Uncertainty principles compared for a three-term power-law potential in three dimensions

(a) A particle in three dimensions has H = −∇² + V with V = r² − r/2 + 10/r² (ħ²/2m = 1). E₀ is its lowest energy with angular momentum ℓ = 1. Find which inequalities for the kinetic energy T bound E₀, and how well.
(b) As in (a), with V = r² − r/2 + 14/r² and ℓ = 2.
(c) As in (a), with V = r² − r/2 + 18/r² and ℓ = 3.

Bounds are rounded outwards (lower ones down, upper ones up). Gaps and percentages come from the rounded numbers as printed.

(a) Writing ψ = rYf(r), with Y a spherical harmonic, makes f a radial function in 5 dimensions, with ∇²f = f″ + 4f′/r and weight r⁴.

The radial field r^q has divergence (q + 4)r^(q − 1), so Cauchy–Schwarz gives 4T⟨r^(2q)⟩ ≥ (q + 4)²⟨r^(q − 1)⟩². The power means ⟨r^k⟩^(1/k) grow with k.

Hardy, q = −1. T ≥ (9/4)⟨1/r²⟩, so H ≥ U = r² − r/2 + 49/(4r²), and
  r²(U − 151/25) = r⁴ − r³/2 − 151r²/25 + 49/4 = (r² − r/4 − 13/4)² + (159/400)(r − 325/159)² + 17/636 ≥ 0
gives E₀ ≥ 151/25 = 6.04.

Coulomb, q = 0. With s = 1/⟨1/r⟩, T ≥ 4/s². But ⟨r⟩ ≥ s points the wrong way for −r/2, so the minimum of s² − s/2 + 14/s², about 6.500, is not shown to be a bound.

Heisenberg, q = 1. With s = √⟨r²⟩, T ≥ 25/(4s²), while ⟨r²⟩ = s², ⟨r⟩ ≤ s and ⟨1/r²⟩ ≥ 1/s². So ⟨H⟩ ≥ F = s² − s/2 + 65/(4s²), and
  s²(F − 211/30) = s⁴ − s³/2 − 211s²/30 + 65/4 = (s² − s/4 − 15/4)² + (45/112)(s − 7/3)² + s²/420 ≥ 0
gives E₀ ≥ 211/30 > 7.033.

Upper bound. The mean energy of any trial state is at least E₀. The state f = r² e^(−a²r²/2) has ⟨rⁿ⁺²⟩/⟨rⁿ⟩ = (n + 9)/(2a²) and ⟨r⟩ = 128/(35√π·a), and kinetic energy 23a²/14. So ⟨H⟩ = 23a²/14 + 9/(2a²) − 64/(35√π·a) + 20a²/7, which has a minimum near a = 0.971, and a = 19/20 gives E₀ ≤ 8303/5600 + 1800/361 − 256/(133√π) + 361/140 < 7.962.

So 7.033 ≤ E₀ ≤ 7.962, a gap of 37% of the height above the bottom of the well (2.53). Numerically (uncertified) E₀ ≈ 7.9529. On the same scale the lower bounds 6.040 and 7.033 miss it by 76% and 36%, and the upper by 0.36%.

(b) Writing ψ = r²Yf(r), with Y a spherical harmonic, makes f a radial function in 7 dimensions, with ∇²f = f″ + 6f′/r and weight r⁶.

The radial field r^q has divergence (q + 6)r^(q − 1), so Cauchy–Schwarz gives 4T⟨r^(2q)⟩ ≥ (q + 6)²⟨r^(q − 1)⟩².

Hardy, q = −1. T ≥ (25/4)⟨1/r²⟩, so H ≥ U = r² − r/2 + 81/(4r²), and
  r²(U − 95/12) = r⁴ − r³/2 − 95r²/12 + 81/4 = r(r − 13/6)²(r + 23/6) + 4(r − 9/4)² + r/216 ≥ 0
gives E₀ ≥ 95/12 > 7.916.

Coulomb, q = 0. With s = 1/⟨1/r⟩, T ≥ 9/s². But ⟨r⟩ ≥ s points the wrong way for −r/2, so the minimum of s² − s/2 + 23/s², about 8.481, is not shown to be a bound.

Heisenberg, q = 1. With s = √⟨r²⟩, T ≥ 49/(4s²), while ⟨r²⟩ = s², ⟨r⟩ ≤ s and ⟨1/r²⟩ ≥ 1/s². So ⟨H⟩ ≥ F = s² − s/2 + 105/(4s²), and
  s²(F − 109/12) = s⁴ − s³/2 − 109s²/12 + 105/4 = (s − 7/3)²(s² + 25s/6 + 85/18) + (7/36)(s − 5/3)² ≥ 0
gives E₀ ≥ 109/12 > 9.083.

Upper bound. The state f = r² e^(−a²r²/2) has ⟨rⁿ⁺²⟩/⟨rⁿ⟩ = (n + 11)/(2a²) and ⟨r⟩ = 256/(63√π·a), and kinetic energy 43a²/18. So ⟨H⟩ = 43a²/18 + 11/(2a²) − 128/(63√π·a) + 28a²/9, which has a minimum near a = 0.974, and a = 24/25 gives E₀ ≤ 1376/625 + 6875/1152 − 400/(189√π) + 1792/625 < 9.843.

So 9.083 ≤ E₀ ≤ 9.843, a gap of 23% of the height above the bottom of the well (3.34). Numerically (uncertified) E₀ ≈ 9.8382. On the same scale the lower bounds 7.916 and 9.083 miss it by 58% and 23%, and the upper by 0.14%.

(c) Writing ψ = r³Yf(r), with Y a spherical harmonic, makes f a radial function in 9 dimensions, with ∇²f = f″ + 8f′/r and weight r⁸.

The radial field r^q has divergence (q + 8)r^(q − 1), so Cauchy–Schwarz gives 4T⟨r^(2q)⟩ ≥ (q + 8)²⟨r^(q − 1)⟩².

Hardy, q = −1. T ≥ (49/4)⟨1/r²⟩, so H ≥ U = r² − r/2 + 121/(4r²), and
  r²(U − 49/5) = r⁴ − r³/2 − 49r²/5 + 121/4 = (r − 12/5)²(r² + 43r/10 + 102/25) + (r − 324/125)² + 1921/62500 ≥ 0
gives E₀ ≥ 49/5 = 9.8.

Coulomb, q = 0. With s = 1/⟨1/r⟩, T ≥ 16/s². But ⟨r⟩ ≥ s points the wrong way for −r/2, so the minimum of s² − s/2 + 34/s², about 10.44, is not shown to be a bound.

Heisenberg, q = 1. With s = √⟨r²⟩, T ≥ 81/(4s²), while ⟨r²⟩ = s², ⟨r⟩ ≤ s and ⟨1/r²⟩ ≥ 1/s². So ⟨H⟩ ≥ F = s² − s/2 + 153/(4s²), and
  s²(F − 111/10) = s⁴ − s³/2 − 111s²/10 + 153/4 = (s² − s/4 − 35/6)² + (121/240)(s − 350/121)² + 17/4356 ≥ 0
gives E₀ ≥ 111/10 = 11.1.

Upper bound. The state f = r² e^(−a²r²/2) has ⟨rⁿ⁺²⟩/⟨rⁿ⟩ = (n + 13)/(2a²) and ⟨r⟩ = 1024/(231√π·a), and kinetic energy 71a²/22. So ⟨H⟩ = 71a²/22 + 13/(2a²) − 512/(231√π·a) + 36a²/11, which has a minimum near a = 0.976, and a = 29/30 gives E₀ ≤ 59711/19800 + 5850/841 − 5120/(2233√π) + 841/275 < 11.7363.

So 11.1000 ≤ E₀ ≤ 11.7363, a gap of 15% of the height above the bottom of the well (4.29). Numerically (uncertified) E₀ ≈ 11.73395. On the same scale the lower bounds 9.8000 and 11.1000 miss it by 45% and 15%, and the upper by 0.055%.